Handy–Bessis bounds for the potential x⁶ − 4x³ on x > 0

A particle is held in x > 0 by a hard wall, where ψ = 0. It has H = ½p² + V, with V = x⁶ − 4x³ and ħ = m = 1. Bound the lowest level, E₀.

Bounds, including derived ones, are rounded outwards (lower ones down, upper ones up). Widths and widening factors come from the printed numbers.

The lowest state has no node, so μₜ = ∫xᵗψ dx are the moments of a positive measure. For a test function h, (H − E)h = R with
  R = −0.5h″ + (x⁶ − 4x³ − E)h.
At E = E₀, ∫Rψ dx = −σh(0), where σ = 0.5|ψ′| at x = 0. Taking h = xᵗ gives
  μₜ₊₆ − 4μₜ₊₃ − Eμₜ − 0.5t(t − 1)μₜ₋₂ + σδₜ₀ = 0
With μ₀ = 1, in terms of E, μ₁, μ₂, μ₃, μ₄, μ₅ and μ₆,
  σ = E + 4μ₃ − μ₆
  μ₇ = Eμ₁ + 4μ₄
  μ₈ = 1 + Eμ₂ + 4μ₅
  μ₉ = 3μ₁ + Eμ₃ + 4μ₆

Their Hankel matrix must be positive, also when weighted by x. For instance,
  μ₅μ₇ − μ₆² = Eμ₁μ₅ + 4μ₄μ₅ − μ₆² ≥ 0
  μ₆μ₈ − μ₇² = μ₆ − E²μ₁² − 8Eμ₁μ₄ + Eμ₂μ₆ − 16μ₄² + 4μ₅μ₆ ≥ 0
Where that fails, some h has R > 0 and is not negative at a wall, which the integral above forbids at E₀. At E = −3,
  h = x⁴ − 4x³ + 3x² + 1.7x + 1.1
  h″ = 12x² − 24x + 6
  R = x¹⁰ − 4x⁹ + 3x⁸ − 2.3x⁷ + 17.1x⁶ − 12x⁵ − 3.8x⁴ − 16.4x³ + 3x² + 17.1x + 0.3
R is positive for x > 0, with minimum 0.063 at x ≈ 1.27. As h > 0 too, the local energy E + R/h exceeds E, and E₀ > −3 (Barta).
At E = 1,
  h = x⁶ − 4x⁵ − 6x⁴ + 40x³ − 35x² − 8.3x + 0.1
  h″ = 30x⁴ − 80x³ − 72x² + 240x − 70
  R = x¹² − 4x¹¹ − 6x¹⁰ + 36x⁹ − 19x⁸ + 15.7x⁷ − 160.9x⁶ + 144x⁵ + 24.2x⁴ − 0.4x³ + 71x² − 111.7x + 34.9
R is positive for x > 0, with minimum 0.099 at x ≈ 0.542. Here h(0) = 0.1, and h changes sign at x ≈ 0.0115 and 1.77. Kept only where h < 0, so that hR < 0, the test function is a trial state of energy below E, so E₀ < 1.
The table has the best bounds found as more moments are used, each with an exactly checked h. Diagonalization guides the search for E. The interval's width is relative to the first excitation energy, E₁ − E₀ ≈ 5.09.

moments up to | matrix size | E₀ | width | seconds
x⁶ | 4 | ≥ −4.1 | — | 0.04
x⁸ | 5 | ≥ −4.1 | — | 0.05
x¹⁰ | 6 | ≥ −3.0 | — | 0.05
x¹² | 7 | [−1.8, 0.2] | 0.39 | 0.05
x¹⁴ | 8 | [−1.49, −0.78] | 0.14 | 0.04
x¹⁶ | 9 | [−1.12, −0.88] | 0.047 | 0.05
x²⁰ | 11 | [−1.0646, −1.044] | 0.0040 | 0.08
x²⁴ | 13 | [−1.0605, −1.0590] | 2.9×10⁻⁴ | 0.1
x²⁸ | 15 | [−1.05989, −1.059787] | 2.0×10⁻⁵ | 0.2
x³² | 17 | [−1.059831, −1.0598236] | 1.5×10⁻⁶ | 0.3
x⁴⁰ | 21 | [−1.05982510, −1.05982507] | 5.9×10⁻⁹ | 1

With moments up to x¹⁶: leaving out the matrix weighted by x widens the interval to [−1.7, −0.70], by a factor of 4.2. Any positive factor may multiply both the measure and the test function, which changes the recursion. With moments up to x¹⁶, and factors scaled to the diagonalized state's size:

factor | E₀ | width
exp(−0.6x) | [−1.13, −0.85] | 0.055
exp(−1.5x) | [−1.23, −0.93] | 0.059
exp(−4x) | [−1.22, −0.68] | 0.11
exp(−0.3x²) | [−1.13, −0.93] | 0.039
exp(−0.6x²) | [−1.17, −1.00] | 0.033
exp(−1.6x²) | [−1.087, −0.94] | 0.029

With the factor exp(−1.6x²),
  R = −0.5h″ + 3.2xh′ + (x⁶ − 4x³ − 5.12x² + 1.6 − E)h
  μₜ₊₆ − 4μₜ₊₃ − 5.12μₜ₊₂ + [1.6(2t + 1) − E]μₜ − 0.5t(t − 1)μₜ₋₂ + σδₜ₀ = 0
At E = −2.5,
  h = x⁴ − x² + 0.9x + 0.02
  h′ = 4x³ − 2x + 0.9
  h″ = 12x² − 2
  R = x¹⁰ − x⁸ − 3.1x⁷ − 5.1x⁶ + 4x⁵ + 18.42x⁴ − 4.688x³ − 16.6024x² + 6.57x + 1.082
R is positive for x > 0, with minimum 0.10 at x ≈ 0.762. Also h > 0, so E₀ > −2.5.
At E = 0,
  h = x⁶ − 3x⁵ + 2.4x⁴ − 0.8x³ − 0.2x² + 0.005
  h′ = 6x⁵ − 15x⁴ + 9.6x³ − 2.4x² − 0.4x
  h″ = 30x⁴ − 60x³ + 28.8x² − 4.8x − 0.4
  R = x¹² − 3x¹¹ + 2.4x¹⁰ − 4.8x⁹ + 6.68x⁸ + 5.76x⁷ + 11.717x⁶ − 47.904x⁵ + 20.584x⁴ + 21.02x³ − 16.0256x² + 2.4x + 0.208
R is positive for x > 0, with minimum 0.039 at x ≈ 0.996. Here h(0) = 0.005, and h changes sign at x ≈ 0.136 and 2.04, so E₀ < 0.

moments up to | E₀ with this factor | width | seconds
x⁶ | ≥ −12.2 | — | 0.02
x⁸ | ≥ −5.1 | — | 0.03
x¹⁰ | [−2.1, 2.2] | 0.84 | 0.04
x¹² | [−1.7, −0.3] | 0.28 | 0.04
x¹⁴ | [−1.40, −0.91] | 0.096 | 0.07
x¹⁶ | [−1.087, −0.94] | 0.029 | 0.09
x²⁰ | [−1.066, −1.0569] | 0.0018 | 0.1
x²⁴ | [−1.06023, −1.05968] | 1.1×10⁻⁴ | 0.2
x²⁸ | [−1.059833, −1.059804] | 5.7×10⁻⁶ | 0.4
x³² | [−1.05982547, −1.0598240] | 2.9×10⁻⁷ | 0.4

Together, these bounds put E₀ in [−1.05982510, −1.05982507]. E₀ is concave in the coefficient of x⁶ in V, with slope ⟨x⁶⟩. The same method gives E₀ ≥ −1.1664195 at 0.97 and E₀ ≥ −0.9591968 at 1.03. The chords to E₀ ≤ −1.05982507 at 1 put ⟨x⁶⟩ in [3.35, 3.56], and diagonalization gives 3.45.

Let E* be the lowest level for V = x⁶ − 2x³. With test functions exp(−1.6x²) h,
  R = −0.5h″ + 3.2xh′ + (x⁶ − 2x³ − 5.12x² + 1.6 − E)h
  μₜ₊₆ − 2μₜ₊₃ − 5.12μₜ₊₂ + [1.6(2t + 1) − E]μₜ − 0.5t(t − 1)μₜ₋₂ + σδₜ₀ = 0
  σ = −1.6 + E + 5.12μ₂ + 2μ₃ − μ₆
  μ₇ = −4.8μ₁ + Eμ₁ + 5.12μ₃ + 2μ₄
  μ₈ = 1 − 8μ₂ + Eμ₂ + 5.12μ₄ + 2μ₅
At E = 0.7,
  h = x⁴ + 3x³ − 2x² + 2.2x + 0.01
  h′ = 4x³ + 9x² − 4x + 2.2
  h″ = 12x² + 18x − 4
  R = x¹⁰ + 3x⁹ − 2x⁸ + 0.2x⁷ − 11.11x⁶ − 11.36x⁵ + 19.54x⁴ + 20.216x³ − 20.6512x² + 0.02x + 2.009
R is positive for x > 0, with minimum 0.047 at x ≈ 0.544. Also h > 0, so E* > 0.7.
At E = 1.4,
  h = x⁶ − 2.6x⁵ + 2x⁴ − 1.1x³ − 0.04x² − 0.34x + 0.0004
  h′ = 6x⁵ − 13x⁴ + 8x³ − 3.3x² − 0.08x − 0.34
  h″ = 30x⁴ − 52x³ + 24x² − 6.6x − 0.08
  R = x¹² − 2.6x¹¹ + 2x¹⁰ − 3.1x⁹ + 0.04x⁸ + 8.972x⁷ + 11.3604x⁶ − 36.408x⁵ + 11.8848x⁴ + 16.96x³ − 12.266048x² + 2.144x + 0.04008
R is positive for x > 0, with minimum 0.0027 at x ≈ 0.930. Here h(0) = 0.0004, and h changes sign at x ≈ 0.00118 and 1.88, so E* < 1.4.
Moments up to x³² put E* in [1.20962516, 1.20962533], and E* − E₀ in [2.26945023, 2.26945043].